How much frustration a ferromagnet on a bond-depleted body-centred cubic lattice survives, J = (−1, −0.25, −0.5, J₄)

Spins 1/2 sit on an infinite body-centred cubic lattice with 1/8 of its bonds removed. Its 3D cell has four sites (A1 to A4), and A2(−1,−1,−1) is A2 shifted by (−1,−1,−1) cells. Each cell's 14 bonds form four symmetry classes:
class 1, J₁ = −1: A1–A2, A1–A2(−1,−1,−1), A3–A4, A3–A4(1,1,1) (making chains)
class 2, J₂ = −0.25: A1–A4(0,0,−1), A1–A4(1,1,0), A2–A3(−1,0,0), A2–A3(0,1,1) (making chains)
class 3, J₃ = −0.5: A1–A4, A1–A4(0,1,0), A2–A3, A2–A3(0,1,0) (making chains)
class 4, J₄ > 0: A1–A2(0,0,−1), A3–A4(1,0,0) (making dimers)
H = Σ J Sᵢ·Sⱼ counts each bond once, with ħ = 1. Bound J₄*, the largest J₄ at which the fully polarized state is a ground state.

Bounds are rounded outwards (lower ones down, upper ones up). Gaps and percentages come from the printed bounds.

Let p₁, p₂, p₃, p₄ average the singlet projector Π = 1/4 − S·S by class. A cell's energy exceeds the polarized state's by 4p₁ + p₂ + 2p₃ − 2J₄p₄. Three spins obey aΠ₁₂ + bΠ₂₃ ≥ Π₁₃/(1/a + 1/b) for a, b > 0, like conductances in series. The path A1–A4(1,1,0)–A3(0,0,−1)–A2(0,0,−1) spans a class-4 bond. Sharing each ferromagnetic coupling among that path's symmetry copies gives 2 to its one class-1 bond, 1/2 to its one class-2 bond and 1 to its one class-3 bond. So J₄* ≥ 1/(1/2 + 2 + 1) = 2/7.

To test magnons of long wavelength, tilt the spins by small angles proportional to u = 0, 0, 0, 0 on A1, A2, A3, A4, growing by −1, 0 and 1 per cell along the axes. A bond's Π is then proportional to (Δu)², and by class Σ(Δu)² is 0, 4 × 1² = 4, 0 and 2 × 1² = 2. So J₄* ≤ (0.25 × 4)/2 = 1/2 = 0.5.

Each of these optimized states lies below the polarized one for J₄ over its entry, by interval arithmetic.
state | J₄* ≤
eight unentangled spins, repeated by (1,1,1) (1,0,−1) (0,1,0), with p₄ = 0.50 | 0.501
one 16-site cluster, repeated by (1,2,1) (1,0,1) (1,0,−1), with p₄ = 0.62 | 0.453
one 16-site cluster joined by four 4-site gates, repeated by (1,2,1) (1,0,1) (1,0,−1), with p₄ = 0.63 | 0.451
A search for compact bound states of two, three or four magnons found none that beats one magnon.

Spread the coefficients of 4p₁ + p₂ + 2p₃ − 2J₄p₄ over a cluster to make an operator W, perhaps with added terms whose weights cancel over equivalent places. If W ≥ 0, then summing its symmetry copies shows that no state lies below the polarized one, so J₄* ≥ J₄. Here are six of 50 clusters tried with tuned weights, each the best trade-off of bound and simplicity in its size range, except III, picked as a weaker contrast:
I, a class-2 bond with four of its twelve neighbours: A1, A4(0,0,−1), A2(0,0,−1), A3(−1,0,−1), A3(0,0,−1), A2(−1,−1,−1)
II, a square with four of its 18 neighbours: A1, A2, A1(0,0,1), A4, A3(−1,0,0), A3, A2(−1,−1,0), A1(−1,−1,0)
III, a square with four of its 16 neighbours: A1, A2(0,0,−1), A3(0,1,0), A4(1,1,0), A2, A3(0,0,−1), A4(0,1,0), A1(1,1,0)
IV, a square with seven of its 18 neighbours: A1, A2, A1(0,0,1), A4, A3(−1,0,0), A2(−1,−1,−1), A2(−1,−1,0), A1(−1,−1,0), A3, A4(1,1,1), A3(−1,−1,−1)
V, a square with nine of its 18 neighbours: A1, A2, A1(0,0,1), A4, A3(−1,0,0), A2(−1,−1,−1), A2(−1,−1,0), A1(−1,−1,0), A3, A4(0,1,1), A4(1,1,1), A3(0,1,1), A1(1,1,1)
VI, a class-2 bond with ten of its twelve neighbours and two further sites: A1, A4(0,0,−1), A2(0,0,−1), A3(−1,0,−1), A3(0,0,−1), A2(−1,−1,−1), A1(0,0,−1), A4(0,1,0), A4(1,1,0), A1(−1,−1,−1), A2, A3(−1,−1,−2), A3(0,1,0), A2(−1,−1,−2)
The table has the best J₄ at which a search by Newton's method certified each, to 0.001, with the number of free weights in brackets.
cluster | sites | equal weights | tuned weights | added pair terms | added four-site terms | gap relative to 0.451 | seconds
I | 6 | 0.325 | 0.333 (1) | none free | none free | 26% | 0.2
II | 8 | 0.347 | 0.352 (8) | 0.357 (15) | 0.361 (81) | 20% | 1
III | 8 | 0.338 | none free | none free | none free | 25% | 0.3
IV | 11 | 0.354 | 0.361 (15) | 0.378 (38) | not run | 16% | 7
V | 13 | 0.357 | 0.366 (20) | 0.380 (59) | not run | 16% | 40
VI | 14 | 0.360 | 0.367 (10) | 0.383 (29) | not run | 15% | 14

At J₄ = 0.36, number the sites of VI from 1 to 14 and share out these weights evenly:
Π, class 1, total 4: 1.3 over 1–6, 2–5; 0.7 over 1–11, 2–12; 0.8 over 3–7, 4–8; 0.7 over 5–9, 6–10; 0.5 over 7–14, 8–13
Π, class 2, total 1: 0.3 over 1–2; 0.4 over 1–9, 2–10; 0.1 over 3–4; 0.2 over 3–13, 4–14
Π, class 3, total 2: 1 over 1–8, 2–7; 0.9 over 3–5, 4–6; 0.1 over 11–13, 12–14
Π, class 4, total −0.72: −0.62 over 1–3, 2–4; −0.1 over 9–13, 10–14
Interval Cholesky factorization proves W ≥ 0.010 outside the polarized multiplet, where it vanishes, so J₄* ≥ 0.36. The table's 0.367 comes from a separate certificate at that J₄, with the weights tuned to seven decimals.

The best lower bound is the table's entry for VI with added pair terms, whose certificate isn't printed. So 0.383 ≤ J₄* ≤ 0.451. Cluster VI closes 59% of the distance from 2/7 to 0.451. The softest single magnon found would put the threshold at 0.500, which the state of one 16-site cluster joined by four 4-site gates proves too high by at least 0.049.